Barta's bound for the XY model on a 14-site fragment of the simple cubic lattice

For 14 spins 1/2, H = Σ (SᵢˣSⱼˣ + SᵢʸSⱼʸ) over 17 bonds: 1–2, 1–3, 3–7, 4–6, 4–9, 5–6, 6–7, 6–8, 6–10, 7–11, 8–12, 9–10, 10–11, 10–12, 10–13, 11–14, 13–14. Bound the lowest energy E with total Sᶻ = 0, and the step from E to the lowest energy with Sᶻ = 1.

Bounds are rounded outwards (lower ones down, upper ones up) unless marked “about”, and the stars' minima are rounded down. Errors and the step's range come from the printed bounds.

Rotating the sublattice {1,4,5,7,8,10,14} by π about z (Marshall) makes every exchange element −1/2, so E ≥ min Hψ/ψ for any ψ > 0 on the 3432 configurations with 7 spins down. If a counts antiparallel bonds, ψ = 1 has Hψ/ψ = −0.5a. As a is at most 17 and averages 17×2×7×7/(14×13) = 119/13, −8.5 ≤ E ≤ −4.576.

Take ψ = tᵃ with t = 1.14. Exchanging an antiparallel bond's spins adds −½t^(the change in a) to the diagonal energy. The worst configuration at each a:
a | configurations | down spins of the worst | Hψ/ψ
17 | 2 | {2,3,6,9,11,12,13} | −½(t⁻¹ + 4t⁻² + 2t⁻³ + 2t⁻⁴ + 5t⁻⁵ + 2t⁻⁶ + t⁻⁸) ≥ −5.174
16 | 2 | {1,3,6,9,11,12,13} | −½(t + t⁻¹ + 3t⁻² + t⁻³ + 2t⁻⁴ + 5t⁻⁵ + 2t⁻⁶ + t⁻⁸) ≥ −5.022
15 | 14 | {2,3,6,8,9,11,13} | −½(t² + t⁻¹ + 4t⁻² + 5t⁻³ + 4t⁻⁴) ≥ −5.499
14 | 32 | {2,3,4,5,8,10,11} | −½(t + 1 + 3t⁻¹ + 4t⁻² + 4t⁻³ + t⁻⁴) ≥ −5.571
13 | 98 | {1,5,7,8,9,11,13} | −½(5 + 6t⁻¹ + 2t⁻²) ≥ −5.902
12 | 212 | {2,3,5,8,9,10,11} | −½(t² + 2t + 3 + 4t⁻¹ + 2t⁻²) ≥ −5.814
11 | 420 | {1,6…10,13} | −½(3t² + 2t + 3 + 2t⁻¹ + t⁻²) ≥ −5.852
10 | 634 | {2,3,5,9,10,11,12} | −½(t⁴ + t³ + 3t² + t + 1 + 2t⁻¹ + t⁻²) ≥ −5.867
9 | 752 | {1,3,5,9,10,11,12} | −½(t⁴ + t³ + 3t² + 3t + 1) ≥ −5.745
8 | 620 | {1,3,5,9,10,12,13} | −½(2t⁴ + t³ + 4t² + t) ≥ −5.599
7 | 388 | {1,3,7,9,10,11,12} | −½(2t⁴ + 2t³ + 2t² + t) ≥ −5.041
6 | 190 | {1,2,3,9,10,12,13} | −½(t⁶ + t⁴ + t³ + 3t²) ≥ −4.633
5 | 60 | {1,3…8} | −½(t⁸ + t⁴ + 2t² + t) ≥ −4.141
4 | 6 | {1…7} | −½(t⁶ + t⁴ + t³ + t²) ≥ −3.333
3 | 2 | {4,5,6,8,9,10,12} | −½(t⁶ + t⁴ + t³) ≥ −2.683
So E ≥ −5.902. Raising t worsens the row a = 10, and lowering it a = 13. Numerically, those values of a hold 20% and 12% of the true state's weight.

For comparison, a star of d bonds with Sᶻ = m has its lowest level at −Δ/4 − ½√((d+1)²/4 + (Δ² − 1)m²) if |m| ≤ (d − 1)/2, where Δ = 0 is the zz coupling. Its polarized states, at Δd/4, lie higher. H is the sum of the stars of 1, 2, 3 and 5 bonds around {1,4,5,7,8,10,14}, with the minima −2/4, −½√(1.5² − 1×0.5²), −4/4 and −6/4, so E ≥ −0.5 − 4×0.708 − 1 − 1.5 = −5.832.

The eigenvector certifies −5.11522 ≤ E ≤ −5.11521. Barta's and Rayleigh's bounds, each optimized, with parameters counted after symmetry and errors relative to that upper end:
  tᵃ (1 parameter): −5.890 (15%) and −4.912 (4.0%)
  a factor per bond (14 parameters, 0.1 s): −5.541 (8.3%) and −5.044 (1.4%)
  + pairs at distance 2 (34 parameters, 0.2 s): −5.284 (3.3%) and −5.103 (0.24%)
  + all pairs (57 parameters, 0.7 s): −5.212 (1.9%) and −5.1133 (0.037%)
Rayleigh's best t is about 1.188, and at its unrounded value Barta's bound is about −6.2.

With 6 spins down, such functions give [−5.121, −5.0152]. So by them alone the step lies between −5.121 + 5.1133 = −0.0077 and −5.0152 + 5.212 = 0.1968, which doesn't even show its sign. That sector's eigenvector certifies [−5.01754, −5.01753], and the two eigenvectors narrow the difference to [0.09767, 0.09769].